How a Zeeman field on As polarizes the rest of HSAs

HSAs lies in the yz plane, with z pointing from S to As and H on the +y side. It has S–H = 1.38 Å, S–As = 2.13 Å and ∠HSAs = 106°. Ĥ is the Coulomb Hamiltonian of 12 electrons (38 more are frozen) in 9 orbitals: 15a′² 16a′² 17a′² 18a′² 6a″² 19a′² of Hartree–Fock (RHF) in cc-pVDZ, and the 3 virtual combinations closest to the STO-3G space. Its rounded integrals define a finite-basis problem, not the continuum one. Energies are in Eh, with totals counted from E(RHF) = −2632.247 Eh. The Fock levels are 15a′ −1.000 (72% on S), 16a′ −0.722 (64% on As), 17a′ −0.545 (57% on S), 18a′ −0.433 (55% on S), 6a″ −0.414 (87% on S), 19a′ −0.290 (93% on As), 7a″ 0.054 (87% on As), 20a′ 0.268 (60% on As) and 21a′ 0.376. Percentages are uncertified weights of orbitals on atoms and, below, of vectors in excitations i → a of the RHF determinant (only the largest are listed).

ψ is the lowest of 1316 ¹A′ states (in Cs), with energy E₀. Let O_b be the valence spin S_z on atom b, in Löwdin-orthogonalized projections of the valence STO-3G functions. Adding −εO_a to Ĥ, where a is As, changes ⟨O_b⟩ by εR_b to first order. Bound R_b, first when b is S. Bounds are rounded outwards. Widths are taken from the printed bounds; other table entries, intermediate steps and diagnostics use unrounded values.

As an exception, the self-response's ratio to the uncoupled one comes from the printed numbers. Its range is rounded outwards.

R_b = 2⟨f|K⁻¹|g⟩, where K = Ĥ − E₀, and f and g are O_aψ and O_bψ, both triplets. An untimed diagonalization, then verified, supplies ψ and the gap in K ⪰ Δ for each symmetry in which f has a part:
symmetry | states | lowest state | Δ | f consists of | ‖f‖ | ‖g‖ | ⟨f, g⟩
³A′ | 1680 | 90% 6a″ → 7a″ | 0.170 | 35% 6a″ → 7a″ and 33% 18a′ → 20a′ | 0.4828 | 0.6158 | −0.2305

For any x and y, with residuals r = f − Kx and s = g − Ky, J = ⟨f, y⟩ + ⟨x, s⟩ is off by ⟨r|K⁻¹|s⟩. As ‖2K⁻¹ − 1/Δ‖ ≤ 1/Δ, R_b lies in 2J + (⟨r, s⟩ ± ‖r‖‖s‖)/Δ (Barnsley–Robinson). With x = y = 0 this is (−0.2305 ± 0.4828×0.6158)/0.170 ≈ [−3.11, 0.40]. Taking x = f/ω, with f's mean excitation energy ω = 0.340, and y likewise, gives −1.3508 + (−0.07491 ± 0.2992×0.3202)/0.170 ≈ [−2.36, −1.22]. Later rows make J stationary in larger spaces: the span of O_cψ over all atoms c, or excitations of the determinant. Widths are relative to the uncertified R_b = −1.81.
x and y | dimension | ms | 2J | centre shift | ± | R_b | relative width | R_a
x = y = 0 | 0 | 8 | 0 | −1.356 | 1.749 | [−3.11, 0.40] | 194% | [0.00, 2.75]
x ∝ f, y ∝ g | 1 | 15 | −1.351 | −0.441 | 0.563 | [−2.36, −1.22] | 63% | [1.37, 2.43]
span of all O_cψ | 2 | 13 | −1.352 | −0.517 | 0.569 | [−2.44, −1.29] | 64% | [1.37, 2.43]
singles | 11 | 27 | −1.325 | −1.31 | 1.473 | [−4.11, −1.16] | 163% | [1.32, 3.96]
up to doubles | 107 | 28 | −1.544 | −0.98 | 1.132 | [−3.66, −1.39] | 125% | [1.56, 3.50]
up to triples | 502 | 34 | −1.788 | −0.11 | 0.124 | [−2.03, −1.77] | 14% | [1.80, 2.03]
up to quadruples | 1147 | 96 | −1.8036 | −0.0202 | 0.0236 | [−1.848, −1.800] | 2.7% | [1.818, 1.859]
up to quintuples | 1590 | 180 | −1.806376 | −0.000068 | 0.000113 | [−1.80656, −1.80633] | 0.013% | [1.82088, 1.82108]

The 2 vectors made from the correlated ψ give an interval 2.0 times narrower than the 107 excitations of the determinant.

For all atoms, beside the uncertified sum over uncoupled RHF orbitals:
b | bonds from As | ⟨f, g⟩ | uncoupled | x ∝ f, y ∝ g | span of all O_cψ | up to quintuples | first of all the trial spaces to fix the sign
As | 0 | 0.2331 | 0.555 | [1.37, 2.43] | [1.37, 2.43] | [1.82088, 1.82108] | x ∝ f, y ∝ g
S | 1 | −0.2305 | −0.537 | [−2.36, −1.22] | [−2.44, −1.29] | [−1.80656, −1.80633] | x ∝ f, y ∝ g
H | 2 | −0.0026 | −0.018 | [−0.27, 0.22] | [−0.27, 0.21] | [−0.01464, −0.01444] | up to quadruples

Alternation of the sign with the number of bonds provably fails at H. By the best bounds on R_a, the self-response is 3.28 to 3.29 times the uncoupled one.